Barta's bound for the Heisenberg model on an 18-site fragment of the honeycomb lattice

For 18 spins 1/2, H = Σ Sᵢ·Sⱼ over 19 bonds: 1–2, 2–6, 3–7, 4–5, 4–8, 5–9, 6–7, 6–10, 7–11, 8–12, 9–10, 9–13, 10–14, 11–15, 12–13, 14–15, 14–16, 15–17, 16–18. Bound the lowest energy E with total Sᶻ = 1, and the step from E to the lowest energy with Sᶻ = 2.

Bounds are rounded outwards (lower ones down, upper ones up) unless marked “about”. Errors and the step's range come from the printed bounds.

Rotating the sublattice {2,5,7,8,10,13,15,16} by π about z (Marshall) makes every exchange element −1/2, so E ≥ min Hψ/ψ for any ψ > 0 on the 43,758 configurations with 8 spins down. By Lieb–Mattis the ground state has spin (10 − 8)/2 = 1, so E is its energy. If a counts antiparallel bonds, ψ = 1 has Hψ/ψ = 4.75 − a. As a is at most 19 and averages 19×2×8×10/(18×17) = 1520/153, −14.25 ≤ E ≤ −5.184.

Take ψ = tᵃ with t = 1.33. Exchanging an antiparallel bond's spins adds −½t^(the change in a) to the diagonal energy. The worst configuration at each a:
a | configurations | down spins of the worst | Hψ/ψ
19 | 1 | {2,5,7,8,10,13,15,16} | −4.75 − ½(2t⁻¹ + 6t⁻² + 6t⁻³ + 5t⁻⁴) ≥ −9.272
18 | 3 | {2,4,7,9,10,12,15,16} | −4.25 − ½(4t⁻¹ + 8t⁻² + 4t⁻³ + 2t⁻⁴) ≥ −9.185
17 | 21 | {1,4,6,7,9,12,15,16} | −3.75 − ½(2 + 5t⁻¹ + 7t⁻² + 3t⁻³) ≥ −9.246
16 | 127 | {1,5,6,7,8,13,15,16} | −3.25 − ½(t² + 1 + 7t⁻¹ + 6t⁻² + t⁻³) ≥ −9.175
15 | 452 | {2,5,6,7,8,13,15,16} | −2.75 − ½(t⁴ + t + 1 + 5t⁻¹ + 6t⁻² + t⁻³) ≥ −9.268
14 | 1297 | {1,5,7,8,13,14,15,16} | −2.25 − ½(t⁴ + 2t + 2 + 3t⁻¹ + 5t⁻² + t⁻³) ≥ −8.899
13 | 2987 | {2,3,5,8,13,14,15,16} | −1.75 − ½(t⁴ + t² + 3t + 1 + 3t⁻¹ + 4t⁻²) ≥ −8.953
12 | 5236 | {1,3,4,9,10,12,14,15} | −1.25 − ½(t⁴ + t³ + t² + 2t + 1 + 2t⁻¹ + 4t⁻²) ≥ −8.588
11 | 7194 | {2,3,4,5,12,14,15,16} | −0.75 − ½(t⁴ + t³ + t² + 3t + 3 + t⁻¹ + t⁻²) ≥ −8.529
10 | 8029 | {1,3,5,8,9,10,14,15} | −0.25 − ½(t⁴ + 2t³ + t² + 2t + 3 + t⁻²) ≥ −8.165
9 | 7365 | {1,5,8,9,10,11,14,15} | 0.25 − ½(t⁴ + 3t³ + t² + t + 2 + t⁻²) ≥ −7.676
8 | 5576 | {2,4,6,8,10,12,14,15} | 0.75 − ½(2t⁴ + t³ + 2t² + 2t + 1) ≥ −7.155
7 | 3324 | {3,4,6,7,8,10,14,16} | 1.25 − ½(2t⁴ + 2t³ + 2t² + t) ≥ −6.666
6 | 1501 | {1,2,5,9,11,13,15,17} | 1.75 − ½(2t⁴ + 2t³ + 2t²) ≥ −5.501
5 | 511 | {3,5,7,9,11,13,15,17} | 2.25 − ½(3t⁴ + 2t²) ≥ −4.213
4 | 113 | {1,2,4,5,6,8,9,10} | 2.75 − ½(2t⁴ + t³ + t²) ≥ −2.440
3 | 17 | {3,6,7,10,11,14,15,17} | 3.25 − ½(t⁴ + 2t³) ≥ −0.668
2 | 4 | {1,2,3,6,7,11,15,17} | 3.75 − ½(2t⁴) ≥ 0.620
So E ≥ −9.272. Raising t worsens the row a = 15, and lowering it a = 19. Numerically, those values of a hold 17% and 6.2% of the true state's weight.

For comparison, H is the sum of the stars of 2 and 3 bonds around {2,5,7,8,10,13,15,16}, with the minima −(2 + 2)/4 and −(3 + 2)/4, so E ≥ −5×1 − 3×1.25 = −8.75.

The eigenvector certifies −8.00462 ≤ E ≤ −8.00461. Barta's and Rayleigh's bounds, each optimized, with parameters counted after symmetry and errors relative to that upper end:
  tᵃ (1 parameter, 0.1 s): −9.269 (16%) and −7.372 (7.9%)
  a factor per bond and site (20 parameters, 0.6 s): −8.476 (5.9%) and −7.683 (4.0%)
  + pairs at distance 2 (35 parameters, 1 s): −8.396 (4.9%) and −7.851 (1.9%)
  + all pairs (72 parameters, 11 s): −8.239 (2.9%) and −7.978 (0.33%)
Rayleigh's best t is about 1.636, and at its unrounded value Barta's bound is about −13.8.

With 7 spins down, such functions give [−7.735, −7.451]. So by them alone the step lies between −7.735 + 7.978 = 0.243 and −7.451 + 8.239 = 0.788. That sector's eigenvector certifies [−7.47948, −7.47947], and the two eigenvectors narrow the difference to [0.52513, 0.52515].